An undecomino in the magnetic field B = 2

· · ■ · ·
■ ■ ■ ■ ■
■ ■ ■ ■ ·
· ■ · · ·

These unit squares have the origin at the picture's lower left corner. Bound the lowest eigenvalue λ₁ of the continuum (−i∇ − A)², with curl A = B and hard walls.

Bounds, including that on |A|, are rounded outwards (lower ones down, upper ones up). Percentages come from the printed bounds.

The flux is 2×11/2π = 3.50 quanta. Take A = B(0.1x − 0.6y + 1, 0.4x − 0.1y − 0.6).

hull corner | A/B | squared
(0, 3) | (−0.8, −0.9) | 1.45
(0, 1) | (0.4, −0.7) | 0.65
(1, 0) | (1.1, −0.2) | 1.25
(2, 0) | (1.2, 0.2) | 1.48
(4, 1) | (0.8, 0.9) | 1.45
(5, 2) | (0.3, 1.2) | 1.53
(5, 3) | (−0.3, 1.1) | 1.3
(3, 4) | (−1.1, 0.2) | 1.25
(2, 4) | (−1.2, −0.2) | 1.48

So |A| ≤ 1.24B, and by the triangle inequality no √λₙ moves faster than 1.24 per unit of B. If the bound so carried for level n exceeds Ritz value n − 1, Lehmann–Goerisch restores tight lower bounds below n. Each step thus spends at least one level. At B = 0, where Lehmann–Goerisch starts the chain from Liu's bound on a higher level, 2.7108 ≤ λ₁ ≤ 2.7112. Each row carries one bound to the next field, checks it against the Ritz value below it, and encloses λ₁ there.

at the old B | new B | carried bound | Ritz | λ₁
λ₃₁ ≥ 45.18 | 0.04 | (√45.18 − 0.0496)² ≥ 44.51 | λ₃₀ ≤ 43.55 | 2.710 to 2.712
λ₂₈ ≥ 42.39 | 0.06 | (√42.39 − 0.0248)² ≥ 42.06 | λ₂₇ ≤ 41.30 | 2.711 to 2.712
λ₂₅ ≥ 39.36 | 0.22 | (√39.36 − 0.1984)² ≥ 36.90 | λ₂₄ ≤ 36.27 | 2.716 to 2.717
λ₂₃ ≥ 35.28 | 0.26 | (√35.28 − 0.0496)² ≥ 34.69 | λ₂₂ ≤ 34.03 | 2.718 to 2.720
λ₂₂ ≥ 33.82 | 0.3 | (√33.82 − 0.0496)² ≥ 33.24 | λ₂₁ ≤ 32.68 | 2.721 to 2.722
λ₂₁ ≥ 32.51 | 0.32 | (√32.51 − 0.0248)² ≥ 32.22 | λ₂₀ ≤ 31.70 | 2.722 to 2.724
λ₂₀ ≥ 31.37 | 0.48 | (√31.37 − 0.1984)² ≥ 29.18 | λ₁₉ ≤ 28.92 | 2.737 to 2.738
λ₁₈ ≥ 28.35 | 0.58 | (√28.35 − 0.124)² ≥ 27.04 | λ₁₇ ≤ 26.71 | 2.749 to 2.751
λ₁₇ ≥ 26.45 | 0.66 | (√26.45 − 0.0992)² ≥ 25.43 | λ₁₆ ≤ 25.24 | 2.761 to 2.762
λ₁₆ ≥ 25.05 | 0.78 | (√25.05 − 0.1488)² ≥ 23.58 | λ₁₅ ≤ 23.41 | 2.781 to 2.782
λ₁₅ ≥ 23.17 | 0.84 | (√23.17 − 0.0744)² ≥ 22.45 | λ₁₄ ≤ 22.24 | 2.792 to 2.793
λ₁₃ ≥ 21.72 | 0.94 | (√21.72 − 0.124)² ≥ 20.57 | λ₁₂ ≤ 20.26 | 2.812 to 2.814
λ₁₂ ≥ 20.24 | 1.2 | (√20.24 − 0.3224)² ≥ 17.44 | λ₁₁ ≤ 17.37 | 2.876 to 2.878
λ₁₁ ≥ 17.27 | 1.24 | (√17.27 − 0.0496)² ≥ 16.86 | λ₁₀ ≤ 16.61 | 2.887 to 2.889
λ₁₀ ≥ 16.57 | 1.36 | (√16.57 − 0.1488)² ≥ 15.38 | λ₉ ≤ 15.13 | 2.923 to 2.924
λ₈ ≥ 14.71 | 1.54 | (√14.71 − 0.2232)² ≥ 13.04 | λ₇ ≤ 12.88 | 2.982 to 2.983
λ₇ ≥ 12.82 | 1.66 | (√12.82 − 0.1488)² ≥ 11.77 | λ₆ ≤ 11.51 | 3.025 to 3.027
λ₆ ≥ 11.45 | 1.78 | (√11.45 − 0.1488)² ≥ 10.46 | λ₅ ≤ 10.34 | 3.071 to 3.073
λ₅ ≥ 10.26 | 1.9 | (√10.26 − 0.1488)² ≥ 9.328 | λ₄ ≤ 9.073 | 3.120 to 3.122
λ₄ ≥ 9.023 | 2 | (√9.023 − 0.124)² ≥ 8.293 | λ₃ ≤ 6.852 | 3.16413 to 3.16464

After 20 steps with 1956 quintic functions (16 s), 3.16413 ≤ λ₁ ≤ 3.16464, a width of 0.11% of the magnetic shift, which is about 3.16464 − 2.7108 = 0.45384. Also 4.596 ≤ λ₂ ≤ 4.598 and 6.847 ≤ λ₃ ≤ 6.852. The Landau bound λ₁ ≥ B reaches 63% of λ₁, and the diamagnetic bound, which is the field-free 2.7108, reaches 86%. Uncertified, the field-free state has the position covariance C ≈ [0.512, 0.042; 0.042, 0.170], so its shift B² det C/tr C ≈ 0.500 in the best linear gauge is 1.10 times the true one.